A sum of squares for six Majorana fermions with six couplings

The γᵢ are Hermitian, with γᵢγⱼ + γⱼγᵢ = 2δᵢⱼ, and act on 8 states, of both fermion parities. A string is a Hermitian product such as iγ₁γ₂, and squares to 1. Enclose the lowest eigenvalue E₀ of
  (a) H = iγ₃γ₆ − 2γ₁γ₂γ₄γ₅ − γ₁γ₂γ₅γ₆ − 2γ₁γ₃γ₄γ₆ − 2γ₁γ₄γ₅γ₆ − 2γ₂γ₃γ₄γ₆
  (b) H = −iγ₃γ₆ + γ₁γ₂γ₄γ₅ + γ₁γ₂γ₅γ₆ + γ₁γ₃γ₄γ₆ + γ₁γ₄γ₅γ₆ + γ₂γ₃γ₄γ₆
  (c) H = −3iγ₃γ₆ − 3γ₁γ₂γ₄γ₅ + γ₁γ₂γ₅γ₆ + 4γ₁γ₃γ₄γ₆ − 4γ₁γ₄γ₅γ₆ + 3γ₂γ₃γ₄γ₆

Bounds are rounded outwards (lower ones down, upper ones up). Unless stated otherwise, percentages come from the rounded numbers as printed.

(a) Giving each term its own lowest eigenvalue, E₀ ≥ −10. The aim is to write the energy as a constant plus squares A†A, whose means cannot be negative. Take
  A₁ = 5 − 10γ₁γ₄γ₅γ₆ − γ₁γ₂ − 3γ₂γ₄ − 6γ₂γ₆ + 3iγ₁γ₃γ₄γ₅
    A₁†A₁ = 180 − 100γ₁γ₄γ₅γ₆ + 20γ₂γ₄γ₅γ₆ − 60γ₁γ₂γ₅γ₆ − 120γ₁γ₂γ₄γ₅ + 60iγ₃γ₆ − 36iγ₁γ₂γ₃γ₄γ₅γ₆
  A₂ = 4γ₆ + 6γ₂γ₃γ₄ + γ₂γ₄γ₅ − 4γ₁γ₂γ₆
    A₂†A₂ = 69 − 48γ₂γ₃γ₄γ₆ − 8γ₂γ₄γ₅γ₆ − 48γ₁γ₃γ₄γ₆ − 8γ₁γ₄γ₅γ₆
Let W = 2A₁†A₁ + 5A₂†A₂, and compare it with the energy term by term:
operator | coefficient in W | in 120H
iγ₃γ₆ | 2·60 = 120 | 120
γ₁γ₂γ₄γ₅ | 2·(−120) = −240 | −240
γ₁γ₂γ₅γ₆ | 2·(−60) = −120 | −120
γ₁γ₃γ₄γ₆ | 5·(−48) = −240 | −240
γ₁γ₄γ₅γ₆ | 2·(−100) + 5·(−8) = −240 | −240
γ₂γ₃γ₄γ₆ | 5·(−48) = −240 | −240
γ₂γ₄γ₅γ₆ | 2·20 + 5·(−8) = 0 | 0
iγ₁γ₂γ₃γ₄γ₅γ₆ | 2·(−36) = −72 | 0
1 | 2·180 + 5·69 = 705 | 0
So 120H = W − 705 + 72iγ₁γ₂γ₃γ₄γ₅γ₆. As ⟨W⟩ ≥ 0 and no string's mean exceeds 1 in size, E₀ ≥ (−705 − 72)/120 = −6.475.

For an upper bound, start from the state with iγ₂γ₄ = iγ₃γ₆ = −1, iγ₁γ₅ = 1. With c = cos θ and s = sin θ, U = exp(iθG/2) has U†PU = cP + i·sPG if P anticommutes with G. Apply U in turn for
  G = iγ₁γ₂, c₁ = 21/29, s₁ = −20/29
  G = iγ₂γ₆, c₂ = 12/13, s₂ = 5/13
  G = iγ₄γ₆, c₃ = 24/25, s₃ = −7/25
Only products of the fixed strings have nonzero means in the starting state, so ⟨iγ₃γ₆⟩ = −c₂c₃ = −288/325, ⟨γ₁γ₂γ₄γ₅⟩ = c₂c₃ = 288/325, ⟨γ₁γ₂γ₅γ₆⟩ = −c₂s₃ = 84/325, ⟨γ₁γ₃γ₄γ₆⟩ = −s₁c₂ = 240/377, ⟨γ₁γ₄γ₅γ₆⟩ = s₂ = 5/13, ⟨γ₂γ₃γ₄γ₆⟩ = c₁ = 21/29. This gives ⟨H⟩ = −288/325 − 2·(288/325) − 84/325 − 2·(240/377) − 2·(5/13) − 2·(21/29) ≤ −6.4076.

Hence −6.475 ≤ E₀ ≤ −6.4076, a gap of 1.1% of the trial energy's depth below the spectrum's mean (at 0). Numerically (uncertified) E₀ ≈ −6.4495, so the upper bound has 62% of the slack. Of the unrounded lower bound's slack in the ground state, in shares rounded to add up, the squares in turn hold 53%, 47%, and the leftover terms 0%.

(b) Term by term, E₀ ≥ −6. Take
  A₁ = 9γ₁γ₃γ₄γ₆ − 3γ₃γ₅ − 4iγ₁γ₄ + γ₁γ₂γ₃γ₅ − 4γ₂γ₃γ₄γ₅ + 4γ₂γ₃γ₅γ₆
    A₁†A₁ = 139 + 54γ₁γ₄γ₅γ₆ − 72iγ₃γ₆ − 18γ₂γ₄γ₅γ₆ + 72γ₁γ₂γ₅γ₆ + 72γ₁γ₂γ₄γ₅ − 32iγ₁γ₂γ₃γ₄γ₅γ₆
  A₂ = 3γ₄ − 3γ₁γ₂γ₄ + 4γ₂γ₃γ₆ − γ₂γ₅γ₆
    A₂†A₂ = 35 + 24γ₂γ₃γ₄γ₆ + 6γ₂γ₄γ₅γ₆ + 24γ₁γ₃γ₄γ₆ + 6γ₁γ₄γ₅γ₆
Let W = A₁†A₁ + 3A₂†A₂:
operator | in W | in 72H
iγ₃γ₆ | −72 | −72
γ₁γ₂γ₄γ₅ | 72 | 72
γ₁γ₂γ₅γ₆ | 72 | 72
γ₁γ₃γ₄γ₆ | 3·24 = 72 | 72
γ₁γ₄γ₅γ₆ | 54 + 3·6 = 72 | 72
γ₂γ₃γ₄γ₆ | 3·24 = 72 | 72
γ₂γ₄γ₅γ₆ | −18 + 3·6 = 0 | 0
iγ₁γ₂γ₃γ₄γ₅γ₆ | −32 | 0
1 | 139 + 3·35 = 244 | 0
So 72H = W − 244 + 32iγ₁γ₂γ₃γ₄γ₅γ₆. Thus E₀ ≥ (−244 − 32)/72 = −23/6 ≥ −3.8334.

For an upper bound, start from the state with iγ₂γ₄ = iγ₁γ₅ = −1, iγ₃γ₆ = 1. Apply U in turn for
  G = iγ₁γ₂, c₁ = 21/29, s₁ = −20/29
  G = iγ₄γ₆, c₂ = 15/17, s₂ = −8/17
  G = iγ₂γ₆, c₃ = 12/13, s₃ = 5/13
Then ⟨iγ₃γ₆⟩ = c₂c₃ = 180/221, ⟨γ₁γ₂γ₄γ₅⟩ = −c₂c₃ = −180/221, ⟨γ₁γ₂γ₅γ₆⟩ = s₂ = −8/17, ⟨γ₁γ₃γ₄γ₆⟩ = s₁c₃ = −240/377, ⟨γ₁γ₄γ₅γ₆⟩ = −c₂s₃ = −75/221, ⟨γ₂γ₃γ₄γ₆⟩ = −c₁ = −21/29. This gives ⟨H⟩ = −180/221 − 180/221 − 8/17 − 240/377 − 75/221 − 21/29 ≤ −3.7996.

Hence −3.8334 ≤ E₀ ≤ −3.7996, a gap of 0.89% of the trial energy's depth below the spectrum's mean (at 0). Numerically E₀ ≈ −3.8253, so the upper bound has 76% of the slack. The squares hold 61%, 39%, and the leftover terms 0%.

(c) Term by term, E₀ ≥ −18. Take
  A₁ = 3 − 7γ₁γ₄γ₅γ₆ − γ₁γ₂ + γ₂γ₄ − 3γ₂γ₆ − 3iγ₁γ₃γ₄γ₅
    A₁†A₁ = 78 − 42γ₁γ₄γ₅γ₆ + 14γ₂γ₄γ₅γ₆ + 14γ₁γ₂γ₅γ₆ − 42γ₁γ₂γ₄γ₅ − 42iγ₃γ₆ + 18iγ₁γ₂γ₃γ₄γ₅γ₆
  A₂ = 6γ₆ − 10γ₂γ₃γ₄ + 3γ₂γ₄γ₅ − 8γ₁γ₂γ₆
    A₂†A₂ = 209 + 120γ₂γ₃γ₄γ₆ − 36γ₂γ₄γ₅γ₆ + 160γ₁γ₃γ₄γ₆ − 48γ₁γ₄γ₅γ₆
Let W = 8A₁†A₁ + 3A₂†A₂:
operator | in W | in 120H
iγ₃γ₆ | 8·(−42) = −336 | −360
γ₁γ₂γ₄γ₅ | 8·(−42) = −336 | −360
γ₁γ₂γ₅γ₆ | 8·14 = 112 | 120
γ₁γ₃γ₄γ₆ | 3·160 = 480 | 480
γ₁γ₄γ₅γ₆ | 8·(−42) + 3·(−48) = −480 | −480
γ₂γ₃γ₄γ₆ | 3·120 = 360 | 360
γ₂γ₄γ₅γ₆ | 8·14 + 3·(−36) = 4 | 0
iγ₁γ₂γ₃γ₄γ₅γ₆ | 8·18 = 144 | 0
1 | 8·78 + 3·209 = 1251 | 0
So 120H = W − 1251 − 24iγ₃γ₆ − 24γ₁γ₂γ₄γ₅ + 8γ₁γ₂γ₅γ₆ − 4γ₂γ₄γ₅γ₆ − 144iγ₁γ₂γ₃γ₄γ₅γ₆. Thus E₀ ≥ (−1251 − 24 − 24 − 8 − 4 − 144)/120 = −97/8 = −12.125.

For an upper bound, start from the state with iγ₁γ₄ = iγ₂γ₅ = −1, iγ₃γ₆ = 1. Apply U in turn for
  G = iγ₁γ₂, c₁ = 4/5, s₁ = 3/5
  G = iγ₂γ₆, c₂ = 12/13, s₂ = 5/13
Then ⟨iγ₃γ₆⟩ = ⟨γ₁γ₂γ₄γ₅⟩ = c₂ = 12/13, ⟨γ₁γ₂γ₅γ₆⟩ = 0, ⟨γ₁γ₃γ₄γ₆⟩ = −c₁c₂ = −48/65, ⟨γ₁γ₄γ₅γ₆⟩ = s₂ = 5/13, ⟨γ₂γ₃γ₄γ₆⟩ = −s₁ = −3/5. This gives ⟨H⟩ = −3·(12/13) − 3·(12/13) + 4·(−48/65) − 4·(5/13) + 3·(−3/5) = −769/65 ≤ −11.8307.

Hence −12.125 ≤ E₀ ≤ −11.8307, a gap of 2.5% of the trial energy's depth below the spectrum's mean (at 0). Numerically E₀ ≈ −11.9746, so the lower bound has 51% of the slack. The squares hold 3%, 4%, and the leftover terms 93%.